The best shape of cluster for the t–J model on the square lattice with diagonal bonds at n = 3/4

Spin-½ electrons move on an infinite two-dimensional lattice, and the operators c are projected so that no site is doubly occupied. The bond vectors, in the lattice basis, are of two types:
  α (sides): (1,0), (0,1), with t = 1, J = 2
  β (diagonals): (1,1), (1,−1), with t = −0.2, J = 0.08
Each site has eight bonds.

  H = Σ_bonds [−t T_ij + J(S_i·S_j − (1/4) n_i n_j)],

with T_ij = Σ_σ (c†_iσ c_jσ + h.c.), n_i = n_i↑ + n_i↓ and S_i the spin at i. There are n = 3/4 electrons per site, and e is the ground-state energy per site.

Which of these clusters of six sites gives the highest lower bound on e? Sites are named by position, so 10 is the site at (1,0).
  (a) 00 02 04 11 13 21
  (b) 01 03 10 12 14 22
  (c) 02 10 11 21 23 32
  (d) 00 01 03 10 12 22
  (e) 00 01 02 11 20 22
  (f) 03 11 12 21 22 30
  (g) 00 01 02 10 11 20
  (h) 01 02 10 11 12 21
  (i) 00 01 02 10 11 12

Bounds are rounded outwards (lower ones down, upper ones up). Gaps come from the printed numbers.

Averaging a ground state over the lattice's symmetries keeps its energy and gives equivalent terms equal means. So if a cluster operator h has the same total coefficient, for each type of term, as one cell of H − μ Σ n_i, then e − 0.75μ = ⟨h⟩, which is at least the lowest level λ of h over all sectors of particle number and Sᶻ. Each bound has its own best μ, and a cluster's means refer to a mixture of the lowest states of h with the right density. A cell has two α bonds and two β bonds, so with the sites numbered as listed, equal weights are:
cluster | bonds | shape | weight of a bond (α, β) | of a site
(a) | α 46, β 14 24 25 35 | tree | 2, 1/2 | 1/6
(b) | α 46, β 13 14 24 25 | tree | 2, 1/2 | 1/6
(c) | α 23 34, β 13 24 46 56 | triangle, three dangling sites | 1, 1/2 | 1/6
(d) | α 12 14 56, β 24 25 35 | triangle, three dangling sites | 2/3, 2/3 | 1/6
(e) | α 12 23 24, β 14 34 45 46 | two triangles, two dangling sites | 2/3, 1/2 | 1/6
(f) | α 23 24 35 45, β 13 25 34 46 | four triangles, two dangling sites | 1/2, 1/2 | 1/6
(g) | α 12 14 23 25 45 46, β 15 24 35 56 | six triangles | 1/3, 1/2 | 1/6
(h) | α 12 14 25 34 45 46, β 13 15 24 36 56 | seven triangles | 1/3, 2/5 | 1/6
(i) | α 12 14 23 25 36 45 56, β 15 24 26 35 | eight triangles | 2/7, 1/2 | 1/6

Upper bounds come from trial states. Uncorrelated sites, filled at random, have energy −0.585. A Fermi sea with one fixed spin direction on each site in a quadrupled cell (a net spin of 0.12 per site, densities that differ by up to 0.74 on equivalent sites) gives e ≤ −1.2992. Separate strips holding 13/16 of the bonds, in matrix-product states of bond dimension 120, give e ≤ −1.7093. Large domains of trial states with densities 1/2 and 1 give e ≤ −1.7223. A gap is the distance from a lower bound to −1.7223, relative to the energy −0.585 + 1.7223 = 1.1373 gained over the uncorrelated sites.

Each bound is at its best μ. N lists the particle numbers in one optimal mixture, with uncertified probabilities.
cluster | equal weights | optimized weights | gap | N | seconds
(a) | −4.1778 | −3.2047 | 130% | 4 (0.50), 5 (0.50) | 0.3
(b) | −4.1853 | −3.2027 | 130% | 4 (0.50), 5 (0.50) | 0.2
(c) | −3.1295 | −2.5049 | 69% | 4 (0.499), 5 (0.500), others (0.001) | 0.5
(d) | −3.2312 | −2.5610 | 74% | 4 (0.50), 5 (0.50) | 0.4
(e) | −2.7115 | −2.2640 | 48% | 3 (0.177), 4 (0.146), 5 (0.677) | 0.2
(f) | −3.0172 | −2.3334 | 54% | 3 (0.36), 4 (0.16), 5 (0.10), 6 (0.38) | 0.2
(g) | −2.3523 | −2.1539 | 38% | 2 (0.029), 3 (0.087), 4 (0.296), 5 (0.532), 6 (0.056) | 0.2
(h) | −2.3306 | −2.0434 | 28% | 4 (0.57), 5 (0.36), 6 (0.07) | 0.3
(i) | −2.2330 | −2.1434 | 37% | 3 (0.09), 4 (0.52), 5 (0.18), 6 (0.21) | 0.1

Cluster (h) is best after optimization, while with equal weights (i) is best. Reweighting helps (b) most, by 0.9826.

The weights of (a), at μ = −3.5, round to
  h = −2 T_46 + 0.16 T_14 + 0.2 T_24 + 0.03 T_25 + 0.01 T_35 + 4 S_4·S_6 + 0.09 S_1·S_4 + 0.07 S_2·S_4 − n_4 n_6 − 0.11 n_1 n_4 − 0.07 n_2 n_4 + 0.13 n_2 n_5 + 0.01 n_3 n_5 − 0.2 n_2 − 0.02 n_3 + 1.92 n_4 − 0.15 n_5 + 1.95 n_6.
With 0, 1, 2, … electrons the lowest levels are about 0.00, −0.31, −0.49, −0.561, −0.578, −0.582, −0.541. The proved minimum gives e ≥ −0.5819 − 3.5 × 0.75 = −3.2069. A separate certificate, not shown, has less rounded coefficients, and its own minimum over all particle numbers gives −3.2047.

The weights of (i), at μ = −2.16, round to
  h = −1.02(T_12 + T_23 + T_45 + T_56)/4 − 0.37(T_14 + T_36)/2 − 0.61 T_25 + 0.4(T_15 + T_24 + T_26 + T_35)/4 + 2.42(S_1·S_2 + S_2·S_3 + S_4·S_5 + S_5·S_6)/4 + 0.27(S_1·S_4 + S_3·S_6)/2 + 1.31 S_2·S_5 + 0.16(S_1·S_5 + S_2·S_4 + S_2·S_6 + S_3·S_5)/4 − 0.61(n_1 n_2 + n_2 n_3 + n_4 n_5 + n_5 n_6)/4 − 0.12(n_1 n_4 + n_3 n_6)/2 − 0.27 n_2 n_5 − 0.04(n_1 n_5 + n_2 n_4 + n_2 n_6 + n_3 n_5)/4 + 0.6(n_1 + n_3 + n_4 + n_6)/4 + 1.56(n_2 + n_5)/2.
The levels are about 0.00, −0.17, −0.43, −0.522, −0.523, −0.523, −0.525. The proved minimum gives e ≥ −0.5249 − 2.16 × 0.75 = −2.1449. A separate certificate with less rounded coefficients gives −2.1434.

For (h), at μ = −1.88, h is the sum over rows of the coefficient times the average of the operators.
operators | equal share | mean at equal shares (uncertified) | optimized coefficient, rounded
T_ij on α bonds, total −2:
  T_12, T_25 | 1/3 | 0.01 | −0.37
  T_14, T_45 | 1/3 | 0.05 | −0.93
  T_34, T_46 | 1/3 | 0.35 | −0.7
T_ij on β bonds, total 0.4:
  T_13, T_56 | 2/5 | −0.05 | 0.18
  T_15 | 1/5 | 0.01 | 0.09
  T_24 | 1/5 | −0.003 | 0.04
  T_36 | 1/5 | −0.41 | 0.09
S_i·S_j on α bonds, total 4:
  S_1·S_2, S_2·S_5 | 1/3 | −0.49 | 0.33
  S_1·S_4, S_4·S_5 | 1/3 | −0.41 | 1.92
  S_3·S_4, S_4·S_6 | 1/3 | −0.08 | 1.75
n_i n_j on α bonds, total −1:
  n_1 n_2, n_2 n_5 | 1/3 | 0.98 | −0.02
  n_1 n_4, n_4 n_5 | 1/3 | 0.88 | −0.43
  n_3 n_4, n_4 n_6 | 1/3 | 0.25 | −0.55
S_i·S_j on β bonds, total 0.16:
  S_1·S_3, S_5·S_6 | 2/5 | 0.02 | 0.14
  S_1·S_5 | 1/5 | 0.24 | 0.01
  S_2·S_4 | 1/5 | 0.21 | −0.05
  S_3·S_6 | 1/5 | 0.01 | 0.06
n_i n_j on β bonds, total −0.04:
  n_1 n_3, n_5 n_6 | 2/5 | 0.31 | −0.09
  n_1 n_5 | 1/5 | 0.97 | 0.1
  n_2 n_4 | 1/5 | 0.90 | −0.06
  n_3 n_6 | 1/5 | 0.03 | 0.01
n_i, total 1.88:
  n_1, n_5 | 1/3 | 0.98 | 0.19
  n_2 | 1/6 | 1.00 | 0
  n_3, n_6 | 1/3 | 0.32 | 0.51
  n_4 | 1/6 | 0.90 | 1.18
The levels are about 0.00, −0.32, −0.603, −0.616, −0.636, −0.634, −0.634. The proved minimum gives e ≥ −0.6356 − 1.88 × 0.75 = −2.0456. A separate certificate with less rounded coefficients gives −2.0434. Equal weights let ⟨n_1 n_5⟩ exceed ⟨n_3 n_6⟩ by 0.94, and the optimum brings both to about 0.55.

The gap 0.3211 of (h) splits among the terms of H by the difference of their uncertified means:
term | coefficient per site | mean in the bound | in the best trial state | part of the gap
T_ij on α bonds | −2 | 0.334 | 0.190 | 0.288
T_ij on β bonds | 0.4 | 0.025 | 0.091 | 0.026
S_i·S_j on α bonds | 4 | −0.209 | −0.189 | 0.080
n_i n_j on α bonds | −1 | 0.536 | 0.608 | −0.072
S_i·S_j on β bonds | 0.16 | 0.054 | 0.064 | 0.002
n_i n_j on β bonds | −0.04 | 0.549 | 0.618 | −0.003

Two shapes can share H, each adding its own λ. Pairing (h) with (a), (b), (c), (d), (e), (f), (g) or (i) gains nothing at this precision.

Result: −2.0434 ≤ e ≤ −1.7223, a gap of 28%. The lower bound comes from the separate certificate for cluster (h). The best single-domain mean-field energy found, −1.2992, is too high by 0.4231 to 0.7442.

With J set to zero, the optimized bounds become (a) −1.1760, (b) −1.1735, (c) −1.1477, (d) −1.1364, (e) −1.0915, (f) −1.0662, (g) −0.9780, (h) −0.9308 and (i) −0.9328, so the lead is unchanged.